Boundary terms in a cluster bound for the site-dependent Hubbard model on the dimerized chain at n = 1

Spin-½ electrons move on an infinite one-dimensional lattice with sites A and B in each cell. Each cell's bonds, with the far end's cell offset in brackets, are of two types:
  α (strong): A–B, with t = 1
  β (weak): B–A(1), with t = 0.3
Each site has two bonds.

  H = −Σ_bonds t T_ij + Σ_sites (U/2) q_i²,

with T_ij = Σ_σ (c†_iσ c_jσ + h.c.) and q_i = n_i − 1. Here U = 4 on A; U = 0 on B. There is n = 1 electron per site, and e is the ground-state energy per site.

Take the cluster A0 B0 A1 B1 A2, with sites numbered 1 to 5 in that order. Sites are named by position, so B1 is site B of cell 1. Which equalities between the means of equivalent operators raise its lower bound on e most, starting from equal weights?

Bounds are rounded outwards (lower ones down, upper ones up). Gaps and percentages come from the printed numbers.

Averaging a ground state over the lattice's symmetries keeps its energy and gives equivalent terms equal means. So if a cluster operator h has the same total coefficient, for each type of term, as one cell of H, then 2e = ⟨h⟩, which is at least the lowest level λ of h over all sectors of particle number and Sᶻ. Particle–hole symmetry makes a chemical potential unnecessary. A cluster's means refer to the lowest state of h, or to a mixture if there are several. The cluster has the bonds α 12 34, β 23 45. Equal weights give
  h = −0.5(T_12 + T_34) − 0.15(T_23 + T_45) + (2/3)(q_1² + q_3² + q_5²),
and e ≥ −0.74211. The largest sector has 100 states. Some of the means that should agree are (uncertified)
  q_1² 0.340, q_3² 0.343, q_5² 0.019;
  T_12 1.873, T_34 1.857.

Upper bounds come from trial states. Uncorrelated sites, filled at random so as to minimize just the on-site terms, have energy 0. A Hartree–Fock state (local spins up to 0.11, hardly any net spin) gives e ≤ −0.52286. Matrix-product states of bond dimension 16 and 40 give e ≤ −0.63925 and −0.63929. A gap is the distance from a lower bound to −0.63929, relative to the energy 0.63929 gained over the uncorrelated sites.

If operators F and G are equivalent in the lattice, a multiple of F − G may be added to h, and the best one forces ⟨F⟩ = ⟨G⟩. We write S_i for the spin at i, X_ij = Σ_σ (c†_iσ c_jσ + h.c.)(n_i,−σ − ½), Y_ij = Σ_σ (c†_iσ c_jσ + h.c.)(n_i,−σ − n_j,−σ)² and R_kij = c†_k↑ c†_k↓ (c_i↓ c_j↑ + c_j↓ c_i↑) + h.c. For the five types of operator whose means disagree most, among simple ones on up to three orbitals, imposing just the most violated relation gives
  q_3² T_12 − q_5² T_34, with mean 0.624: e ≥ −0.65519;
  q_3² − q_5², with mean 0.324: e ≥ −0.67008;
  q_5² S_3·S_4 − q_3² S_1·S_2, with mean 0.1649: e ≥ −0.67309;
  q_1² q_3² − q_3² q_5², with mean 0.111: e ≥ −0.69476;
  X_53 − X_31, with mean 0.107: e ≥ −0.73707.
Each step below makes such trials and keeps the best, reoptimizing all coefficients. An arrow is a translation, and ~ another symmetry.
step | F | G | their sites | ⟨F⟩, ⟨G⟩ before | both after | lower bound | its rise as a share of the starting gap
1 | q_3² T_12 | q_5² T_34 | A1 A0 B0 → A2 A1 B1 | 0.641, 0.017 | 0.415 | −0.65519 | 85%
2 | Y_12 | Y_34 | A0 B0 → A1 B1 | 1.779, 1.564 | 1.662 | −0.65072 | 4.3%
3 | q_5² S_3·S_4 | q_3² S_1·S_2 | A2 A1 B1 → A1 A0 B0 | −0.107, −0.159 | −0.130 | −0.64480 | 5.8%
4 | q_2² | q_4² | B0 → B1 | 0.333, 0.301 | 0.310 | −0.64421 | 0.6%
5 | R_435 | R_213 | B1 A1 A2 → B0 A0 A1 | 0.186, 0.153 | 0.166 | −0.64385 | 0.4%
6 | q_3² | q_1² | A1 → A0 | 0.281, 0.274 | 0.279 | −0.64362 | 0.2%
7 | X_35 | X_13 | A1 A2 → A0 A1 | 0.020, 0.007 | 0.015 | −0.64346 | 0.2%
8 | q_3² | q_5² | A1 → A2 | 0.279, 0.275 | 0.278 | −0.64329 | 0.2%
9 | X_53 | X_31 | A2 A1 → A1 A0 | 0.029, 0.005 | 0.013 | −0.64271 | 0.6%
10 | Y_45 | Y_23 | B1 A2 → B0 A1 | 0.196, 0.187 | 0.190 | −0.64267 | 0.04%

At step 3 the largest mismatch, 0.106 between T_45 and T_23, would have gained 0.00074, against 0.00592 for the one kept. Steps 1, 2, 3, 4, 5, 7, 9 and 10 bring in operators that h did not contain. Rounded to three decimals, the final certificate adds to h
  0.007(q_3² T_12 − q_5² T_34) + 0.214(Y_12 − Y_34) + 0.004(q_5² S_3·S_4 − q_3² S_1·S_2) + 0.172(q_2² − q_4²) + 0.04(R_435 − R_213) + 0.255(q_3² − q_1²) + 0.089(X_35 − X_13) + 0.622(q_3² − q_5²) + 0.092(X_53 − X_31) + 0.018(Y_45 − Y_23).
With 0, 1, 2, … electrons the lowest levels are about 2.00, 0.29, −0.54, −1.15, −1.286, −1.285, −1.286, −1.15, −0.54, 0.29, 2.00. The proved minimum gives e ≥ −1.28581/2 ≥ −0.64291. A separate certificate, not shown, has less rounded coefficients, and its own minimum over all particle numbers gives −0.64267.

Optimizing the weights of H's terms imposes 4 relations and gives −0.64449. Whole families, with P_ij = c†_i↑ c†_i↓ c_j↓ c_j↑ + h.c. and S_ij = ½ c†_i σ c_j + h.c. (σ being the Pauli matrices), add to that:
family | more relations | lower bound | share of that gap closed
+ X_ij | 2 | −0.64319 | 25%
+ S_i·S_j | 3 | −0.64338 | 21%
+ P_ij | 3 | −0.64349 | 19%
+ q_k² S_i·S_j | 3 | −0.64364 | 16%
+ q_i q_j | 3 | −0.64376 | 14%
+ Y_ij | 2 | −0.64379 | 13%
+ q_i² q_j² | 3 | −0.64392 | 11%
+ q_k² T_ij | 2 | −0.64427 | 4.2%
+ q_i² | 1 | −0.64443 | 1.2%
+ S_k·S_ij | 1 | −0.64446 | 0.6%
+ the families on up to two orbitals together | 17 | −0.64254 | 38%
+ the families on up to three orbitals together | 25 | −0.64252 | 38%
The first eight families' largest mismatches at the optimized weights are X_53 0.059 against X_31 0.005; S_3·S_5 0.009 against S_1·S_3 0.001; P_45 0.021 against P_23 0.012; q_4² S_3·S_5 −0.006 against q_2² S_1·S_3 −0.016; q_2 q_3 −0.012 against q_4 q_5 −0.021; Y_45 0.235 against Y_23 0.197; q_4² q_5² 0.093 against q_2² q_3² 0.088; q_3² T_12 0.477 against q_5² T_34 0.464.
The families q_k T_ij and R_kij, with two relations in all, gain next to nothing alone and have no row. The last row took 0.2 s from a warm start, and the ten chosen relations reach 99.8% of its gain over their starting point.

The gap 0.00323 of the best bound splits among the terms of H by the difference of their uncertified means:
term | coefficient per site | mean in the bound | in the best trial state | part of the gap
q_i² on A | 1 | 0.27911 | 0.27901 | −0.0001
T_ij on α bonds | −0.5 | 1.73884 | 1.75105 | −0.0061
T_ij on β bonds | −0.15 | 0.34799 | 0.28518 | 0.0094

Result: −0.64252 ≤ e ≤ −0.63929, a gap of 0.51%. The lower bound comes from adding the families on up to three orbitals together, by a separate certificate that is not shown. The best mean-field energy found, −0.52286, is too high by 0.11643 to 0.11966.